Ground-state bootstrap of a Fermi–Pasta–Ulam–Tsingou chain with fixed ends

On the whole of ℝ², with ħ = 1, H = ½(p_x² + p_y²) + V and
  V = 0.5[x² + (y − x)² + y²] + 0.5[x³ + (y − x)³ − y³] + [x⁴ + (y − x)⁴ + y⁴] − y².
Bound the ground energy E₀ on both sides.

Bounds, including derived ones, are rounded outwards (lower ones down, upper ones up). Widths, growth factors and percentages come from the printed numbers, and keep two significant digits.

Expanded, V = 2x⁴ − 4x³y + 6x²y² − 4xy³ + 2y⁴ + 1.5x²y − 1.5xy² + x² − xy. The partial derivatives of V are
  V_x = 8x³ − 12x²y + 12xy² − 4y³ + 3xy − 1.5y² + 2x − y
  V_y = −4x³ + 12x²y − 12xy² + 8y³ + 1.5x² − 3xy − x
Stationarity, ⟨[H, O]⟩ = 0, gives
  O = xp_x: ⟨p_x²⟩ = 8⟨x⁴⟩ − 12⟨x³y⟩ + 12⟨x²y²⟩ − 4⟨xy³⟩ + 3⟨x²y⟩ − 1.5⟨xy²⟩ + 2⟨x²⟩ − ⟨xy⟩
  O = yp_y: ⟨p_y²⟩ = −4⟨x³y⟩ + 12⟨x²y²⟩ − 12⟨xy³⟩ + 8⟨y⁴⟩ + 1.5⟨x²y⟩ − 3⟨xy²⟩ − ⟨xy⟩
  O = p_x: 8⟨x³⟩ − 12⟨x²y⟩ + 12⟨xy²⟩ − 4⟨y³⟩ + 3⟨xy⟩ − 1.5⟨y²⟩ + 2⟨x⟩ − ⟨y⟩ = 0
  O = p_y: −4⟨x³⟩ + 12⟨x²y⟩ − 12⟨xy²⟩ + 8⟨y³⟩ + 1.5⟨x²⟩ − 3⟨xy⟩ − ⟨x⟩ = 0
So E₀ = ⟨ε⟩, with ε = 6x⁴ − 12x³y + 18x²y² − 12xy³ + 6y⁴ + 3.75x²y − 3.75xy² + 2x² − 2xy.

Every state has ⟨O†O⟩ ≥ 0, and the ground state also has ⟨O†[H, O]⟩ ≥ 0, as O cannot lower its energy. For O = ∂_x + W, with a polynomial W, these are ⟨P⟩ ≥ 0 and ⟨N⟩ ≥ 0, where
  P = xV_x + W² − W_x, N = ½V_xx − 2WV_x + 0.5|∇W|², and likewise in the other variables.

From below:
  O = ∂_x + 2.3x − 0.7y + 0.1x² + 0.3xy − 0.2y²: P₁ = 8.01x⁴ − 11.94x³y + 12.05x²y² − 4.12xy³ + 0.04y⁴ + 0.46x³ + 4.24x²y − 2.84xy² + 0.28y³ + 7.29x² − 4.22xy + 0.49y² − 0.2x − 0.3y − 2.3
  O = ∂_y − 0.7x + 1.8y + 0.2x² − 0.4xy − 0.1y²: P₂ = 0.04x⁴ − 4.16x³y + 12.12x²y² − 11.92xy³ + 8.01y⁴ − 0.28x³ + 2.78x²y − 4.3xy² − 0.36y³ + 0.49x² − 3.52xy + 3.24y² + 0.4x + 0.2y − 1.8
  ε − 0.5P₁ − 0.5P₂ = 1.975x⁴ − 3.95x³y + 5.915x²y² − 3.98xy³ + 1.975y⁴ − 0.09x³ + 0.24x²y − 0.18xy² + 0.04y³ − 1.89x² + 1.87xy − 1.865y² − 0.1x + 0.05y + 2.05
This equals 1.48 + vᵀGv, where the positive pivots of G's Gaussian elimination show that it is a sum of squares:
  v = (y², xy, x², y, x, 1), G = [1.975, −1.99, 1.8, 0.02, 0.05, −0.99; −1.99, 2.315, −1.975, −0.14, 0.08, 1; 1.8, −1.975, 1.975, 0.04, −0.045, −1; 0.02, −0.14, 0.04, 0.115, −0.065, 0.025; 0.05, 0.08, −0.045, −0.065, 0.11, −0.05; −0.99, 1, −1, 0.025, −0.05, 0.57], pivots ≈ 2.0, 0.31, 0.25, 0.062, 0.046, 0.012
Hence E₀ ≥ 1.48.

From above:
  O = ∂_x + 3.5x − 0.3y + 0.1x² − 0.2xy: N₃ = −1.6x⁵ + 5.6x⁴y − 7.2x³y² + 5.6x²y³ − 1.6xy⁴ − 56x⁴ + 88.2x³y − 89.7x²y² + 34.6xy³ − 2.4y⁴ − 0.4x³ − 20x²y + 11.9xy² − 0.9y³ − 1.96x² − 3.84xy + 5.42y² + 0.76x + 0.8y + 7.17
  O = ∂_y − 0.3x + 3.5y + 0.2x² − 0.1xy: N₄ = 1.6x⁵ − 5.6x⁴y + 7.2x³y² − 5.6x²y³ + 1.6xy⁴ − 3x⁴ + 36.7x³y − 91.8x²y² + 88.8xy³ − 56y⁴ + 1.3x³ − 12.5x²y + 21xy² + 5.485x² − 5.04xy + 12.005y² − 1.97x + 0.03y + 6.17
  −ε − 0.14N₃ − 0.14N₄ − 0.01V_x − 0.01V_y = 2.26x⁴ − 5.486x³y + 7.41x²y² − 5.276xy³ + 2.176y⁴ − 0.166x³ + 0.8x²y − 0.856xy² + 0.086y³ − 2.5085x² + 3.2432xy − 2.4245y² + 0.1594x − 0.1062y − 1.8676
This equals −2.68 + vᵀGv:
  v = (y², xy, x², y, x, 1), G = [2.176, −2.638, 1.9, 0.043, −0.216, −1.25; −2.638, 3.61, −2.743, −0.212, 0.223, 1.63; 1.9, −2.743, 2.26, 0.177, −0.083, −1.29; 0.043, −0.212, 0.177, 0.0755, −0.0084, −0.0531; −0.216, 0.223, −0.083, −0.0084, 0.0715, 0.0797; −1.25, 1.63, −1.29, −0.0531, 0.0797, 0.8124], pivots ≈ 2.2, 0.41, 0.13, 0.0052, 0.012, 0.017
Hence E₀ ≤ 2.68.

Give weight 1 to x and y and weight 2 to each momentum. Both conditions, for all O up to a total weight, and stationarity, for products of two such O, form a semidefinite program in the moments. Its least and greatest ⟨H⟩ bound E₀, and its duals are checked exactly. The width between the bounds is relative to the zero-point energy, E₀ − min V ≈ 1.97.

constraints | free moments | lower | upper | width | seconds
⟨V⟩ with position moments only | 14 | −0.0394 | none | — | 0.01
weight 2, without ⟨O†[H, O]⟩ ≥ 0 | 11 | 1.59 | none | — | 0.02
weight 2 (8 operators) | 15 | 1.59 | 2.52 | 0.47 | 0.03
weight 3 (16 operators) | 33 | 1.9317 | 1.975 | 0.022 | 0.09
weight 4 (30 operators) | 50 | 1.935070 | 1.93545 | 1.9×10⁻⁴ | 0.5
weight 5 (50 operators) | 83 | 1.93508426 | 1.93508474 | 2.4×10⁻⁷ | 2

Trial states give E₀ ≤ 2.13 (Hartree product) and E₀ ≤ 1.93508429 (44 oscillator states a variable). The bootstrap's upper bound passes the first at weight 3.

With constraints left out at weight 4, each bound's distance from the opposite end of the best interval, [1.93508426, 1.93508429], grows by the factor in brackets:

restriction | lower | upper
momenta appear in no product | 1.924 (×780) | 2.45 (×1400)
no O above weight 2 mixes variables | 1.918 (×1200) | 1.975 (×110)
⟨O†[H, O]⟩ ≥ 0 only to weight 3, stationarity kept | 1.9320 (×220) | 1.975 (×110)
no O of weight 4 acts on x | 1.9338 (×90) | 1.957 (×60)
no O of weight 4 acts on y | 1.9331 (×140) | 1.960 (×68)

The same constraints bound other means. The further columns are uncertified.

mean of | certified at weight 4 | a loose optimum at weight 2, without ⟨O†[H, O]⟩ ≥ 0 | Hartree product state
x | [0.01342, 0.01364] | 0.023 | 0.022
y | [−0.00305, −0.00275] | 0.0051 | −0.024
x² | [0.21760, 0.21779] | 0.25 | 0.17
y² | [0.25184, 0.25217] | 0.32 | 0.20
xy | [0.08273, 0.08291] | 0.097 | −0.00053
x⁴ | [0.13348, 0.13360] | 0.11 | 0.086
p_x² | [1.33351, 1.33380] | 1.15 | 1.44

The covariance of x and y is in [0.08276, 0.08296], so they are correlated. A Gaussian with variances 0.17 and 0.19, centred at (0.02, −0.02), gives E₀ ≤ 2.142, above the best upper bound by 11% of the zero-point energy. The harmonic approximation min V + ½Σω, with min V ≈ −0.039 and ω ≈ 1.08, 2.53, gives 1.766, which is provably too low.